Temple and Schur bounds for Cu₆ as a ring of 6

All 6 sites are Cu²⁺ (s = 1/2). H = Σ J Sᵢ·Sⱼ over 6 bonds (model values, cm⁻¹):
J = 35 on 3–4
J = 30 on 1–2, 1–6, 2–3, 4–5, 5–6
Bound E(S), the lowest energy of total spin S, and find the ground state's spin.

Bounds are rounded outwards (lower ones down, upper ones up), and the squared elements w and the terms of Schur's sum are rounded up. Errors and differences come from the printed numbers.

With S(…) summing spins, H is H₀ = 30 S(1,5)·S₆ + 30 S(2,4)·S₃ plus V = 30 S₁·S₂ + 5 S₃·S₄ + 30 S₄·S₅. If S(1,5), S(1,5,6), S(2,4) and S(2,3,4) have spins a, b, c and d, H₀ has Kambe's levels ε = −15 a(a+1) + 15 b(b+1) − 15 c(c+1) + 15 d(d+1) − 22.5. Piece by piece,
  5 S₄·S(3,5) ≥ −5×(1/2)×(1 + 1) = −5
  30 S₁·S₂ ≥ −30×(1/2)×(1/2 + 1) = −22.5
  25 S₄·S₅ ≥ −25×(1/2)×(1/2 + 1) = −18.75
Pairs in several pieces get their full J: 25 + 5 = 30 on 4–5. So V ≥ −5 − 22.5 − 18.75 = −46.25.

By Weyl, a sector's nth level is at least its nth ε − 46.25; ρ is this bound for n = 2. Its first Kambe state has ⟨H⟩ = η ≥ E, where each bond of V adds J × projection factors × the dot product of the groups it joins. V's squared elements w to other states follow from 6j symbols, and only nonzero ones are listed. Temple gives E ≥ η − Σw/(ρ − η) if η < ρ. The Schur complement gives E ≥ L if L < ρ and Σ w/(ε − 46.25 − L) ≤ η − L.

S = 0, 5 multiplets: (a, b, c, d) = (1, 1/2, 1, 1/2) at ε = −60, (0, 1/2, 1, 1/2) at −30, (1, 1/2, 0, 1/2) at −30, (0, 1/2, 0, 1/2) at 0, …
  η = −60 + 30×(2/3)×(2/3)×(−3/4) + 5×(1/2)×(−1) + 30×(2/3)×(2/3)×(−3/4) = −82.5, and ρ = −76.25.
  To (1, 1/2, 0, 1/2) at −30: w = (2×30 + 3×5 − 2×30)²×1/48 = 4.6875
  To (0, 1/2, 0, 1/2) at 0: w = (30 + 30)²×1/16 = 225
  To (1, 3/2, 1, 3/2) at 30: w = (30 + 30)²×1/72 = 50
  Temple: E ≥ −82.5 − 279.6875/6.25 ≥ −127.25, worse than Weyl's −106.25.
  Schur: L = −88.85 works, as 4.6875/12.6 + 225/42.6 + 50/72.6 ≤ 0.373 + 5.282 + 0.689 = 6.344 ≤ 6.35.

S = 1, 9 multiplets: (a, b, c, d) = (1, 1/2, 1, 1/2) at ε = −60, (0, 1/2, 1, 1/2) at −30, (1, 1/2, 0, 1/2) at −30, (1, 1/2, 1, 3/2) at −15, …
  η = −60 + 30×(2/3)×(2/3)×(1/4) + 5×(1/2)×(−1) + 30×(2/3)×(2/3)×(1/4) = −335/6, between −55.834 and −55.833, and ρ = −76.25.
  To (1, 1/2, 0, 1/2) at −30: w = (2×30 − 9×5 − 2×30)²×1/432 = 4.6875
  To (1, 1/2, 1, 3/2) at −15: w = (30 + 30)²×2/81 < 88.89
  To (1, 3/2, 1, 1/2) at −15: w = (30 + 30)²×2/81 < 88.89
  To (0, 1/2, 0, 1/2) at 0: w = (30 + 30)²×1/144 = 25
  To (1, 3/2, 1, 3/2) at 30: w = (30 + 30)²×5/648 < 27.78
  Temple fails, as η ≥ ρ.
  Schur: L = −76.82 works, as 4.6875/0.57 + 88.89/15.57 + 88.89/15.57 + 25/30.57 + 27.78/60.57 ≤ 8.224 + 5.71 + 5.71 + 0.818 + 0.459 = 20.921 ≤ 20.986.

S = 2, 5 multiplets: (a, b, c, d) = (1, 1/2, 1, 3/2) at ε = −15, (1, 3/2, 1, 1/2) at −15, (0, 1/2, 1, 3/2) at 15, (1, 3/2, 0, 1/2) at 15, …
  η = −15 + 30×(2/3)×(1/3)×(3/4) + 5×(1/2)×(1/2) + 30×(1/3)×(2/3)×(3/4) = −3.75. The lowest ε is degenerate, so Weyl's E ≥ −61.25 stands.

Diagonalization certifies −86.524 ≤ E(0) ≤ −86.523. Errors from that upper end, relative to η − E ≈ −82.5 + 86.523 = 4.023, with Schur and Ritz keeping the lowest Kambe states exactly:
  Weyl: ≥ −106.25 (490%)
  Temple: ≥ −127.25 (1012%)
  1 state: ≥ −88.85 (58%), ≤ −82.5 (100%)
  3 states: ≥ −88.62 (52%), ≤ −82.59 (97.8%)
  4 states: ≥ −86.95 (11%), ≤ −85.24 (32%)
Second-order perturbation theory, −82.5 − 4.6875/30 − 225/60 − 50/90 ≈ −86.96, is too low by 11% of η − E.

For other spins Weyl gives E(3) ≥ −16.25 from (1, 3/2, 1, 3/2). So S = 0 is lowest, by between −76.82 + 86.523 = 9.703 and −55.833 + 86.524 = 30.691 cm⁻¹.